The zero-point energy of springs on a triangle with three tails

Each site has a position x and a momentum p = −i∂/∂x. Enclose the lowest eigenvalue E₀ of
  (a) 2H = Σ pᵢ² + x₁² + x₂² + x₃² + 2x₄² + 2x₅² + 2x₆² + (x₁ − x₂)² + (x₁ − x₃)² + (x₁ − x₄)² + (x₂ − x₃)² + (x₂ − x₅)² + (x₃ − x₆)²
  (b) 2H = Σ pᵢ² + 4x₁² + 4x₂² + 4x₃² + 4x₄² + 4x₅² + 4x₆² + (x₁ − x₂)² + (x₁ − x₃)² + 2(x₁ − x₄)² + (x₂ − x₃)² + 2(x₂ − x₅)² + 2(x₃ − x₆)²

Bounds are rounded outwards (lower ones down, upper ones up), and the rounded matrix W has its diagonal lowered where the proof needs it. Percentages come from the rounded numbers as printed.

(a) The potential is xᵀKx/2, with K = [[4, −1, −1, −1, 0, 0], [−1, 4, −1, 0, −1, 0], [−1, −1, 4, 0, 0, −1], [−1, 0, 0, 3, 0, 0], [0, −1, 0, 0, 3, 0], [0, 0, −1, 0, 0, 3]]. Dropping the springs gives E₀ ≥ 3/2 + 3√2/2 ≥ 3.6213, and a product of Gaussians gives E₀ ≤ ½Σ√Kᵢᵢ = 3 + 3√3/2 ≤ 5.5981. The exact answer is ½ tr √K, so let W be a rounded, symmetric √K. With A = ∇ + Wx and R = K − W², 2H = A†·A + ΣWᵢᵢ + xᵀRx. If R is diagonally dominant then R ⪰ 0, and ½ tr W is a lower bound. The energy of the state exp(−xᵀWx/2) exceeds that by ¼ tr(RW⁻¹), which is at most (tr R)/(4w) if W ⪰ w > 0.

Take W = [[1.8, −0.3, −0.3, −0.3, 0, 0], [−0.3, 1.8, −0.3, 0, −0.3, 0], [−0.3, −0.3, 1.8, 0, 0, −0.3], [−0.3, 0, 0, 1.6, 0, 0], [0, −0.3, 0, 0, 1.6, 0], [0, 0, −0.3, 0, 0, 1.6]].
Then R = [[0.49, −0.01, −0.01, 0.02, −0.09, −0.09], [−0.01, 0.49, −0.01, −0.09, 0.02, −0.09], [−0.01, −0.01, 0.49, −0.09, −0.09, 0.02], [0.02, −0.09, −0.09, 0.35, 0, 0], [−0.09, 0.02, −0.09, 0, 0.35, 0], [−0.09, −0.09, 0.02, 0, 0, 0.35]], whose diagonal dominates by 0.27, 0.27, 0.27, 0.15, 0.15, 0.15. So E₀ ≥ 5.1. Gershgorin's discs give w = 0.9, and E₀ ≤ 5.1 + 2.52/(4·0.9) = 5.8, which does not improve on the earlier upper bound.

Take W = [[1.92, −0.28, −0.28, −0.28, −0.02, −0.02], [−0.28, 1.92, −0.28, −0.02, −0.28, −0.02], [−0.28, −0.28, 1.92, −0.02, −0.02, −0.28], [−0.28, −0.02, −0.02, 1.68, 0, 0], [−0.02, −0.28, −0.02, 0, 1.68, 0], [−0.02, −0.02, −0.28, 0, 0, 1.68]].
Then R = [[0.0776, −0.0148, −0.0148, −0.0032, −0.012, −0.012], [−0.0148, 0.0776, −0.0148, −0.012, −0.0032, −0.012], [−0.0148, −0.0148, 0.0776, −0.012, −0.012, −0.0032], [−0.0032, −0.012, −0.012, 0.0984, −0.0116, −0.0116], [−0.012, −0.0032, −0.012, −0.0116, 0.0984, −0.0116], [−0.012, −0.012, −0.0032, −0.0116, −0.0116, 0.0984]], whose diagonal dominates by 0.0208, 0.0208, 0.0208, 0.048, 0.048, 0.048. So E₀ ≥ 5.4. Gershgorin's discs give w = 1.04, and E₀ ≤ 5.4 + 0.528/(4·1.04) = 1437/260 ≤ 5.5270.

Hence 5.4 ≤ E₀ ≤ 5.5270, a gap of 6.7% of the upper bound on what the springs add (5.527 − 3.6213 = 1.9057). Numerically (uncertified) E₀ ≈ 5.4737, so the lower bound has 58% of the slack.

(b) Now K = [[8, −1, −1, −2, 0, 0], [−1, 8, −1, 0, −2, 0], [−1, −1, 8, 0, 0, −2], [−2, 0, 0, 6, 0, 0], [0, −2, 0, 0, 6, 0], [0, 0, −2, 0, 0, 6]]. Without springs, E₀ ≥ 6, and a product of Gaussians gives E₀ ≤ ½Σ√Kᵢᵢ = 3√2 + 3√6/2 ≤ 7.9169.

Take W = [[2.7, −0.2, −0.2, −0.4, 0, 0], [−0.2, 2.7, −0.2, 0, −0.4, 0], [−0.2, −0.2, 2.7, 0, 0, −0.4], [−0.4, 0, 0, 2.3, 0, 0], [0, −0.4, 0, 0, 2.3, 0], [0, 0, −0.4, 0, 0, 2.3]].
Then R = [[0.47, 0.04, 0.04, 0, −0.08, −0.08], [0.04, 0.47, 0.04, −0.08, 0, −0.08], [0.04, 0.04, 0.47, −0.08, −0.08, 0], [0, −0.08, −0.08, 0.55, 0, 0], [−0.08, 0, −0.08, 0, 0.55, 0], [−0.08, −0.08, 0, 0, 0, 0.55]], whose diagonal dominates by 0.23, 0.23, 0.23, 0.39, 0.39, 0.39. So E₀ ≥ 7.5. Gershgorin's discs give w = 1.9, and E₀ ≤ 7.5 + 3.06/(4·1.9) = 3003/380 ≤ 7.9027.

Take W = [[2.7, −0.2, −0.2, −0.4, 0, 0], [−0.2, 2.7, −0.2, 0, −0.4, 0], [−0.2, −0.2, 2.7, 0, 0, −0.4], [−0.4, 0, 0, 2.35, 0, 0], [0, −0.4, 0, 0, 2.35, 0], [0, 0, −0.4, 0, 0, 2.35]].
Then R = [[0.47, 0.04, 0.04, 0.02, −0.08, −0.08], [0.04, 0.47, 0.04, −0.08, 0.02, −0.08], [0.04, 0.04, 0.47, −0.08, −0.08, 0.02], [0.02, −0.08, −0.08, 0.3175, 0, 0], [−0.08, 0.02, −0.08, 0, 0.3175, 0], [−0.08, −0.08, 0.02, 0, 0, 0.3175]], whose diagonal dominates by 0.21, 0.21, 0.21, 0.1375, 0.1375, 0.1375. So E₀ ≥ 7.575. Gershgorin's discs give w = 1.9, and E₀ ≤ 7.575 + 2.3625/(4·1.9) ≤ 7.8859.

Hence 7.575 ≤ E₀ ≤ 7.8859, a gap of 16% of the upper bound on what the springs add (7.8859 − 6 = 1.8859). Numerically E₀ ≈ 7.8126, so the lower bound has 76% of the slack.